Weighted clusters for the spin-1/2 Heisenberg model in a field on a four-coordinated tetragonal net, J = (1, 1), h = 3

Spins 1/2 sit on an infinite four-coordinated tetragonal net. Its 3D cell has four sites (A1 to A4), and A4(0,0,−1) is A4 shifted by (0,0,−1) cells. Each cell's eight bonds form two symmetry classes:
class 1, J₁ = 1: A1–A2, A1–A3, A2–A4(0,0,−1), A3–A4 (making chains)
class 2, J₂ = 1: A1–A4(1,0,0), A1–A4(1,0,−1), A2–A3(0,1,0), A2–A3(0,1,−1) (making chains)
H = Σ J Sᵢ·Sⱼ − h Σ Sᶻᵢ counts each bond once, with h = 3 and ħ = 1. Bound the ground-state energy per site, e.

Bounds are rounded outwards (lower ones down, upper ones up), and a tiny safety margin can shift even round values. Unless stated otherwise, gaps and percentages come from the printed numbers.

Let c₁, c₂ be the means of ⟨S·S⟩ over each class and m that of ⟨Sᶻ⟩ over the sites. Then e = c₁ + c₂ − 3m. Let each bond take the field 0.75 |J| from each end. One bond splits by its total Sᶻ, with levels −0.75, 0.25, −0.5, 1. Term by term, e ≥ −2 × 0.75 = −1.5000.

Any state bounds e from above. These repeat a unit along the given cell vectors, perhaps with commuting or disjoint gates on top, so that interval arithmetic can evaluate them on the infinite lattice.
optimized unit | repeated by | e ≤
eight unentangled spins | (1,1,0) (1,−1,0) (0,0,1) | −1.0625 + 10⁻⁶
eight spins with 16 commuting gates exp(−iθSᶻSᶻ), one a bond, in local axes | (1,1,0) (1,−1,0) (0,0,1) | −1.0899
one 16-site cluster | (1,1,1) (1,−1,1) (0,0,2) | −1.0809
one 16-site cluster joined by four 4-site gates | (1,1,0) (1,−1,1) (0,0,2) | −1.0926

For Anderson's cluster bound, spread one cell's total couplings, 4 for c₁, 4 for c₂ and −12 for m, over the matching terms in a cluster, to make an operator W. Averaged over its symmetry copies, ⟨W⟩ = 4e in the ground state, so e ≥ λ/4 for its lowest eigenvalue λ. The weights can be tuned, and other terms added with weights that cancel over equivalent places, since neither changes that average. These are six of 50 clusters tried with tuned weights, each the best trade-off of bound and simplicity in its size range, except V, picked as a weaker contrast:
I, a class-1 bond with four of its six neighbours: A1, A2, A3(0,1,0), A4(1,0,−1), A4(1,0,0), A3(0,1,−1)
II, a class-1 bond with its six neighbours: A1, A2, A3(0,1,0), A4(1,0,−1), A3, A4(0,0,−1), A4(1,0,0), A3(0,1,−1)
III, a class-1 bond with its six neighbours and two further sites: A1, A2, A3(0,1,0), A4(1,0,−1), A3, A4(0,0,−1), A4(1,0,0), A3(0,1,−1), A1(0,0,−1), A2(0,0,1)
IV, a class-1 bond with its six neighbours and four further sites: A1, A2, A3(0,1,0), A4(1,0,−1), A3, A4(0,0,−1), A4(1,0,0), A3(0,1,−1), A1(0,0,−1), A2(0,0,1), A1(0,1,0), A2(1,0,0)
V, a hexagon with six of its twelve neighbours: A1, A2, A3(0,1,0), A2(0,0,1), A1(0,0,1), A4(1,0,0), A3, A4, A3(0,1,1), A4(1,0,−1), A1(0,1,0), A2(1,0,1)
VI, a class-1 bond with its six neighbours and six further sites: A1, A2, A3(0,1,0), A4(1,0,−1), A3, A4(0,0,−1), A4(1,0,0), A3(0,1,−1), A1(0,0,−1), A2(0,0,1), A4, A3(0,0,−1), A1(−1,0,0), A2(0,−1,0)

The table has certified lower bounds on e, with the number of free weights in brackets. The gap is from a row's best bound to the best trial state's energy, relative to that energy's magnitude, 1.0926.
cluster | sites | bonds by class | equal weights | tuned weights | added pair terms | added three-site terms | gap | seconds
I | 6 | 1+4 | −1.7772 | −1.1812 (3) | −1.1812 (5) | −1.1812 (6) | 8.1% | 0.3
II | 8 | 3+4 | −1.4607 | −1.1483 (5) | −1.1390 (13) | −1.1389 (31) | 4.2% | 0.5
III | 10 | 3+6 | −1.4449 | −1.1444 (7) | −1.1321 (25) | −1.1313 (73) | 3.5% | 6
IV | 12 | 5+6 | −1.3870 | −1.1370 (9) | −1.1260 (39) | −1.1249 (131) | 3.0% | 44
V | 12 | 7+6 | −1.3367 | −1.1409 (10) | −1.1278 (42) | −1.1255 (150) | 3.0% | 49
VI | 14 | 7+10 | −1.2855 | −1.1335 (13) | −1.1224 (75) | not run | 2.7% | 53
On VI, tuned weights close 79% of the gap from −1.2855 and added pair terms 5.8%.

Number the sites of IV from 1 to 12. Each row's terms share its weight evenly.
for | terms | equal weight | mean in a ground state of that W | tuned weight
c₁ | 1–2 | 0.8 | −0.305 | 1.97
c₁ | 1–5, 2–6 | 1.6 | −0.130 | 1.41
c₁ | 3–11, 4–12 | 1.6 | −0.113 | 0.62
c₂ | 1–4, 2–3 | 4/3 | −0.516 | 2.18
c₂ | 1–7, 2–8 | 4/3 | −0.096 | 1.28
c₂ | 3–10, 4–9 | 4/3 | −0.073 | 0.54
m | 1, 2 | −2 | 0.043 | −7.02
m | 3, 4 | −2 | 0.106 | −2.5
m | 5, 6 | −2 | 0.460 | −0.9
m | 7, 8 | −2 | 0.474 | −0.8
m | 9, 10 | −2 | 0.468 | −0.36
m | 11, 12 | −2 | 0.449 | −0.42
Equal weights let m be 0.043 on site 1 but 0.474 on the equivalent site 7. Tuning gives these two terms the weights −3.5 and −0.40, and both means become 0.293 in a mixture of the tuned W's lowest states. For total Sᶻ = 1, 2, 3, 4, 5, W's lowest levels are −4.4032, −4.4942, −4.5479, −4.5475, −4.4621, and no other sector goes below the least of them. With these rounded weights, interval Cholesky factorization proves W ≥ −4.5479, so e ≥ −1.1370.

That optimum still tells apart operators that the lattice makes equivalent. Added terms equalize the sets (a), (b) and (c) in turn, each the best of up to four tried, using six of the 30 further free weights.
set | added terms | mean just before its turn | weight
(a) | SˣSˣ + SʸSʸ on 1–3, 2–4 | 0.141 | −0.271
(a) | SˣSˣ + SʸSʸ on 1–12, 2–11 | 0.138 | −0.527
(a) | SˣSˣ + SʸSʸ on 5–7, 6–8 | 0.191 | 0.69
(a) | SˣSˣ + SʸSʸ on 7–10, 8–9 | 0.150 | 0.108
(b) | SˣSˣ + SʸSʸ on 1–9, 2–10 | 0.137 | −0.656
(b) | SˣSˣ + SʸSʸ on 3–8, 4–7 | 0.166 | 0.656
(c) | SˣSˣ + SʸSʸ on 1–8, 2–7 | 0.152 | −0.598
(c) | SˣSˣ + SʸSʸ on 3–6, 4–5 | 0.182 | 0.487
(c) | SˣSˣ + SʸSʸ on 9–12, 10–11 | 0.175 | 0.111
The twelve earlier weights are now 1.822, 2.009, 0.169, 1.962, 1.888, 0.15, −8.319, −1.334, −1.009, −0.994, −0.166, −0.178. With this rounding, W ≥ −4.5069, so e ≥ −1.1268, a gain of 0.0102. With unrounded weights, the three steps bring 63%, 15% and 22% of the gain. The table's −1.1260 comes from a separate certificate, with all 39 free weights tuned to seven decimals.

The best lower bound is the table's entry for VI with added pair terms, whose certificate isn't printed. So −1.1224 ≤ e ≤ −1.0926, which is 0.0301 to 0.0599 below the unentangled state's −1.0625. Diagonalizing 16 sites with periods (1,1,0) (1,−1,0) (0,0,2) gives an uncertified −1.1163.
uncertified mean | optimum of cluster VI | best trial state | difference × coefficient in e
c₁ | −0.1125 | −0.0584 | 0.0541
c₂ | −0.1154 | −0.0576 | 0.0578
m | 0.2981 | 0.3255 | −0.0822
The last column adds up to 0.0297, which differs from cluster VI's gap of 0.0298 owing to rounding.

Retuning cluster IV, without added terms, at other values of h gives these bounds, beside its uncertified means:
h | e ≥ | c₁ | c₂ | m
0 | −0.7357 | −0.38 | −0.36 | 0.00
1 | −0.7727 | −0.35 | −0.34 | 0.08
2 | −0.9030 | −0.28 | −0.27 | 0.18
4 | −1.5001 | 0.14 | 0.14 | 0.45
5 | −2.0001 | 0.25 | 0.25 | 0.50
7 | −3.0001 | 0.25 | 0.25 | 0.50
Used as a trial state at another h, the original ground state has energy e + (−m)(h − 3), which can't be below that row's bound. Since e ≤ −1.0926, h = 4 gives m ≤ (−1.5001 + 1.0926)/(−1) ≤ 0.408 and h = 2 gives m ≥ (−0.9030 + 1.0926)/1 ≥ 0.189.